Ising model on the square lattice of alternating rows, with J₁, J₁′, J₁″, J₂ and J₃′

The infinite square lattice of alternating rows consists of the integer points (x, y), of type A for even y and B for odd y, with metric R² = x² + y². Each site has a spin σ = ±1, and H = Σ J σᵢσⱼ, counting each pair once, with couplings labelled by symmetry class.

class | R² | example | pairs per site
1 | 1 | (0,0) to (0,1), A–B | 1
1′ | 1 | (0,0) to (1,0), A–A | 1/2
1″ | 1 | (0,1) to (1,1), B–B | 1/2
2 | 2 | (0,0) to (1,1), A–B | 2
3′ | 4 | (0,0) to (2,0), A–A, ends share no class-1 neighbours | 1/2

Bound the ground-state energy per site, E₀, for (J₁, J₁′, J₁″, J₂, J₃′) = (4, −4, 1, −1, 1), (−8, −8, −7, 3, 2), (3, 2, −1, −1, 1) and (−4, 1, 1, −2, −1).

With spatial averages C = ⟨σᵢσⱼ⟩, the energy per site is E = J₁C₁ + (1/2)J₁′C₁′ + (1/2)J₁″C₁″ + 2J₂C₂ + (1/2)J₃′C₃′. An inequality that holds in every state of a small cluster can be averaged over all the cluster's symmetry images. That makes it a linear constraint on these moments in any configuration, periodic or not. Below, a, b, c, … are the values on a cluster's sites, in order, and brackets give the classes of their pairs. Each step adds a constraint that the last optimum violates, and minimizes E again. The steps were picked from a wider search, with the final certificate known.

For (4, −4, 1, −1, 1), E = 4C₁ − 2C₁′ + (1/2)C₁″ − 2C₂ + (1/2)C₃′. Term by term, E ≥ −9 at the moments (C₁, C₁′, C₁″, C₂, C₃′) = (−1, 1, −1, 1, −1).
On the right triangle a (0,0), b (1,0), c (0,1) [ac in class 1; ab in 1′; bc in 2], ⟨(a−b+c)²⟩ = 3 + 2C₁ − 2C₁′ − 2C₂ ≥ 1, as the sum is odd, so L₁ = 1 + C₁ − C₁′ − C₂ ≥ 0. It was −2 at the last optimum; now linear programming gives E ≥ −5 at (−1, 1, −1, −1, −1).
On the right triangle a (0,0), b (0,1), c (1,1) [ab in 1; bc in 1″; ac in 2], (a+b+c)² ≥ 1 gives L₂ = 1 + C₁ + C₁″ + C₂ ≥ 0. It was −2, but (−1, −1, −1, 1, −1) still reaches −5.
On (0,0), (1,0), (2,0) [ab, bc in 1′; ac in 3′], (a+b+c)² ≥ 1 gives L₃ = 1 + 2C₁′ + C₃′ ≥ 0. It was −2; now E ≥ −9/2 at (−1, 0, 0, 0, −1).
The certificate is E + 9/2 = (5/2)L₁ + (1/2)L₂ + (1/4)L₃ + (1 + C₁) + (1/4)(1 + C₃′), in which no term is negative. From above, a search of periodic cells suggests σ = −1 only where x + 2y ≡ 0, 1 mod 4 (8-site cell). Per cell 8 of 8, 2 of 4, 2 of 4, 8 of 16 and 4 of 4 pairs are antiparallel, which matches the optimum, so E₀ = −9/2.
Relative to the ordering energy (a uniformly random configuration’s energy minus this one’s), 9/2, the gap went 100%, 11%, 11%, 0, and dropping one constraint reopens it to 100% (L₁), 11% (L₂) or 11% (L₃). For general couplings the multipliers are (J₁″ − 4J₂)/2 on L₁, J₁″/2 on L₂, (J₁′ + J₁″ − 4J₂)/4 on L₃, J₁ − J₁″ + 2J₂ on (1 + C₁) and (4J₂ + 2J₃′ − J₁′ − J₁″)/4 on (1 + C₃′). Varying J₃′ alone, the proof holds for J₃′ ≥ 1/2. Below 1/2 the structure is beaten by σ = −1 only where x + y ≡ 0 mod 2 (4-site cell), with moments (−1, −1, −1, 1, 1).

For (−8, −8, −7, 3, 2), E = −8C₁ − 4C₁′ − (7/2)C₁″ + 6C₂ + C₃′. With L₁ to L₃, E ≥ −45/2 at (1, 1, 1, −1, −1).
On the sites of L₁, (b+c−a)² ≥ 1 gives L₄ = 1 − C₁ − C₁′ + C₂ ≥ 0. It was −2; now E ≥ −25/2 at (1, 0, 1, 0, −1).
On the sites of L₂, (a−b+c)² ≥ 1 gives L₅ = 1 − C₁ − C₁″ + C₂ ≥ 0. It was −1; now E ≥ −21/2 at (1, 1, 1, 1, −1).
On the sites of L₃, (a−b+c)² ≥ 1 gives L₆ = 1 − 2C₁′ + C₃′ ≥ 0. It was −2; now E ≥ −9 at (1, 0, 0, 0, −1).
The certificate is E + 9 = (5/2)L₄ + (7/2)L₅ + (3/4)L₆ + 2(1 − C₁) + (1/4)(1 + C₃′). Take σ = −1 only where x ≡ 0, 1 mod 4 (8-site cell). Per cell 0 of 8, 2 of 4, 2 of 4, 8 of 16 and 4 of 4 pairs are antiparallel, which matches the optimum, so E₀ = −9.
Relative to the ordering energy, 9, the gap went 150%, 39%, 17%, 0, and dropping one constraint reopens it to 50% (L₄), 39% (L₅) or 17% (L₆). For general couplings the multipliers are (J₁″ + 4J₂)/2 on L₄, −J₁″/2 on L₅, (−J₁′ − J₁″ − 4J₂)/4 on L₆, −J₁ − 2J₂ on (1 − C₁) and (J₁′ + J₁″ + 4J₂ + 2J₃′)/4 on (1 + C₃′). Varying J₁″ alone, the proof holds for −8 ≤ J₁″ ≤ −4. Below −8 the structure is beaten by σ = +1 everywhere, with moments (1, 1, 1, 1, 1).

For (3, 2, −1, −1, 1), E = 3C₁ + C₁′ − (1/2)C₁″ − 2C₂ + (1/2)C₃′. With L₁ to L₆, E ≥ −6 at (−1, −1, 1, 1, 1).
On the sites of L₂, (a+b−c)² ≥ 1 gives L₇ = 1 + C₁ − C₁″ − C₂ ≥ 0. It was −2; now E ≥ −5 at (−1, −1, −1, 1, 1).
The certificate is E + 5 = (1/2)L₃ + (1/2)L₇ + (5/2)(1 + C₁) + (3/2)(1 − C₂). Take σ = −1 only where x + y ≡ 0 mod 2 (4-site cell). Per cell 4 of 4, 2 of 2, 2 of 2, 0 of 8 and 0 of 2 pairs are antiparallel, which matches the optimum, so E₀ = −5.
Relative to the ordering energy, 5, the gap went 20%, 0, and dropping one constraint reopens it to 20% (L₃) or 20% (L₇). The simpler choice of σ = +1 on type A and σ = −1 on type B has moments (−1, 1, 1, −1, 1), so the certificate's nonzero terms are L₃ = 4 and 1 − C₂ = 2, and it lies (1/2)·4 + (3/2)·2 = 5 above the lower bound.

For (−4, 1, 1, −2, −1), E = −4C₁ + (1/2)C₁′ + (1/2)C₁″ − 4C₂ − (1/2)C₃′. With L₁ to L₇, E ≥ −19/2 at (1, −1, −1, 1, 1).
On the sites of L₂, (b+c−a)² ≥ 1 gives L₈ = 1 − C₁ + C₁″ − C₂ ≥ 0. It was −2; now E ≥ −17/2 at (1, −1, 1, 1, 1).
On the sites of L₁, (a+b−c)² ≥ 1 gives L₉ = 1 − C₁ + C₁′ − C₂ ≥ 0. It was −2; now E ≥ −15/2 at (1, 1, 1, 1, 1).
The certificate is E + 15/2 = (1/2)L₈ + (1/2)L₉ + 3(1 − C₁) + 3(1 − C₂) + (1/2)(1 − C₃′). Take σ = +1 everywhere. Per cell 0 of 2, 0 of 1, 0 of 1, 0 of 4 and 0 of 1 pairs are antiparallel, which matches the optimum, so E₀ = −15/2.
Relative to the ordering energy, 15/2, the gap went 27%, 13%, 0, and dropping one constraint reopens it to 13% (L₈) or 13% (L₉). As C₁″ = 1 + L₈ − (1 − C₁) − (1 − C₂), and C₁″ ≤ 1 always, any configuration within ε of E₀ has 1 − (1/3)ε ≤ C₁″ ≤ 1.

The searches whose results were kept took under 0.01 s, with candidate clusters and inequalities already listed.